Four estimates tested against bounds for the quantum Fredrickson–Andersen model on a square

The bonds ⟨ij⟩ are 1–2, 1–4, 2–3, 3–4. Each site is 0 or 1 (excited, at energy δ), and at least one is excited. A site flips with amplitude −g times its number of excited neighbours. On which side of the lowest eigenvalue E₀ do the usual estimates from three moments of a state φ fall?
  (a) g = 1; δ = 8; φ is built from a configuration of lowest energy
  (b) g = 1; δ = 1; φ is built from a configuration of lowest energy
  (c) g = 3; δ = 1; φ is built from a configuration of lowest energy

Bounds are rounded outwards (lower ones down, upper ones up), while estimates and Ritz values are rounded to the nearest. Percentages come from the rounded numbers as printed.

(a) No off-diagonal element is positive, so by Perron–Frobenius some ground state is nonnegative and has every symmetry. Up to the site permutations (1 2 3 4) and (1 3), the amplitudes (with their weights) are ψ₁ on 1000 (4), ψ₂ on 1100 (4), ψ₃ on 1010 (2), ψ₄ on 1110 (4), ψ₅ on 1111 (1). The weight w counts the configurations that share an amplitude. H is symmetric for the squared norm Σ wψ², and ⟨H⟩ = Σ wψ(Hψ)/Σ wψ². On the amplitudes, H acts as
  (Hψ)₁ = 8ψ₁ − 2ψ₂
  (Hψ)₂ = −2ψ₁ + 16ψ₂ − 2ψ₄
  (Hψ)₃ = 16ψ₃ − 4ψ₄
  (Hψ)₄ = −2ψ₂ − 2ψ₃ + 24ψ₄ − 2ψ₅
  (Hψ)₅ = −8ψ₄ + 32ψ₅

φ = (1, 0, 0, 0, 0) has Hφ = (8, −2, 0, 0, 0) and H²φ = (68, −48, 0, 4, 0). Its means of H, H² and H³ are 32/4, 272/4, 2560/4, so its energy is η = 8, with variance σ² = 4 and third central moment κ = 32. In the span of φ and Hφ, the Ritz values are η + y ± √(y² + σ²) with y = κ/(2σ²), here 12 ± √(16 + 4) ≈ 7.528, 16.472, and φ's squared overlap with the lower state is p = [1 + y/√(y² + σ²)]/2 ≈ 0.947.

For any positive ψ, the lowest level is a weighted average of the entry-by-entry ratios Hψ/ψ, as the overlap of ψ with that nonnegative ground state shows. So the least ratio is a lower bound (Barta), while ⟨H⟩ is an upper bound. ψ = (53, 13, 1, 2, 1) gives Hψ = (398, 98, 8, 18, 16), with ratios of about 7.51, 7.54, 8, 9, 16. The least gives E₀ ≥ 398/53 ≥ 7.5094, and ⟨H⟩ = (84376 + 5096 + 16 + 144 + 16)/(11236 + 676 + 2 + 16 + 1) ≤ 7.5139.

Hence 7.5094 ≤ E₀ ≤ 7.5139, a gap of 0.93% of the trial energy's depth below the best unsymmetrized configuration (at 8). Numerically (uncertified) E₀ ≈ 7.51327, so the lower bound has 86% of the slack.

Set against that enclosure, the estimates from φ (with the Ritz values and p unrounded) are
  Weinstein, η − σ: 6.000, below E₀
  Temple, η − σ²/(β − η) with the upper Ritz value for β: 7.528, above E₀
  Davidson, which multiplies the lower Ritz value's gain on η by 2 − p: 7.503, below E₀
  connected moments, η − σ⁴/κ: 7.500, below E₀
Temple's formula has returned the lower Ritz value, an upper bound: it needs a β that is at most the second level.

(b) Now
  (Hψ)₁ = ψ₁ − 2ψ₂
  (Hψ)₂ = −2ψ₁ + 2ψ₂ − 2ψ₄
  (Hψ)₃ = 2ψ₃ − 4ψ₄
  (Hψ)₄ = −2ψ₂ − 2ψ₃ + 3ψ₄ − 2ψ₅
  (Hψ)₅ = −8ψ₄ + 4ψ₅

φ = (1, 0, 0, 0, 0) has Hφ = (1, −2, 0, 0, 0) and H²φ = (5, −6, 0, 4, 0). Its means of H, H² and H³ are 4/4, 20/4, 68/4, so η = 1, with σ² = 4 and κ = 4. The Ritz values are 3/2 ± √(1/4 + 4) ≈ −0.562, 3.562, and p ≈ 0.621.

ψ = (17, 29, 42, 47, 58) gives Hψ = (−41, −70, −104, −117, −144), with ratios of about −2.41, −2.41, −2.48, −2.49, −2.48. The least gives E₀ ≥ −117/47 ≥ −2.4894, and ⟨H⟩ = (−2788 − 8120 − 8736 − 21996 − 8352)/(1156 + 3364 + 3528 + 8836 + 3364) = −6249/2531 ≤ −2.4689.

Hence −2.4894 ≤ E₀ ≤ −2.4689, a gap of 0.59% of the trial energy's depth below the best unsymmetrized configuration (at 1). Numerically E₀ ≈ −2.4693, so the lower bound has 98% of the slack.

Set against that enclosure, the estimates from φ (with the Ritz values and p unrounded) are
  Weinstein: −1.000, above E₀
  Temple: −0.562, above E₀
  Davidson: −1.153, above E₀
  connected moments: −3.000, below E₀
Weinstein's interval η ± σ always holds some level, but here not the lowest.

(c) Now
  (Hψ)₁ = ψ₁ − 6ψ₂
  (Hψ)₂ = −6ψ₁ + 2ψ₂ − 6ψ₄
  (Hψ)₃ = 2ψ₃ − 12ψ₄
  (Hψ)₄ = −6ψ₂ − 6ψ₃ + 3ψ₄ − 6ψ₅
  (Hψ)₅ = −24ψ₄ + 4ψ₅

φ = (1, 0, 0, 0, 0) has Hφ = (1, −6, 0, 0, 0) and H²φ = (37, −18, 0, 36, 0). Its means of H, H² and H³ are 4/4, 148/4, 580/4, so η = 1, with σ² = 36 and κ = 36. The Ritz values are 3/2 ± √(1/4 + 36) ≈ −4.521, 7.521, and p ≈ 0.542.

ψ = (6, 14, 23, 29, 41) gives Hψ = (−78, −182, −302, −381, −532), with ratios of about −13, −13, −13.13, −13.14, −12.98. The least gives E₀ ≥ −381/29 ≥ −13.1380, and ⟨H⟩ = (−1872 − 10192 − 13892 − 44196 − 21812)/(144 + 784 + 1058 + 3364 + 1681) ≤ −13.0797.

Hence −13.1380 ≤ E₀ ≤ −13.0797, a gap of 0.41% of the trial energy's depth below the best unsymmetrized configuration (at 1). Numerically E₀ ≈ −13.0801, so the lower bound has over 99% of the slack.

Set against that enclosure, the estimates from φ (with the Ritz values and p unrounded) are
  Weinstein: −5.000, above E₀
  Temple: −4.521, above E₀
  Davidson: −7.052, above E₀
  connected moments: −35.000, below E₀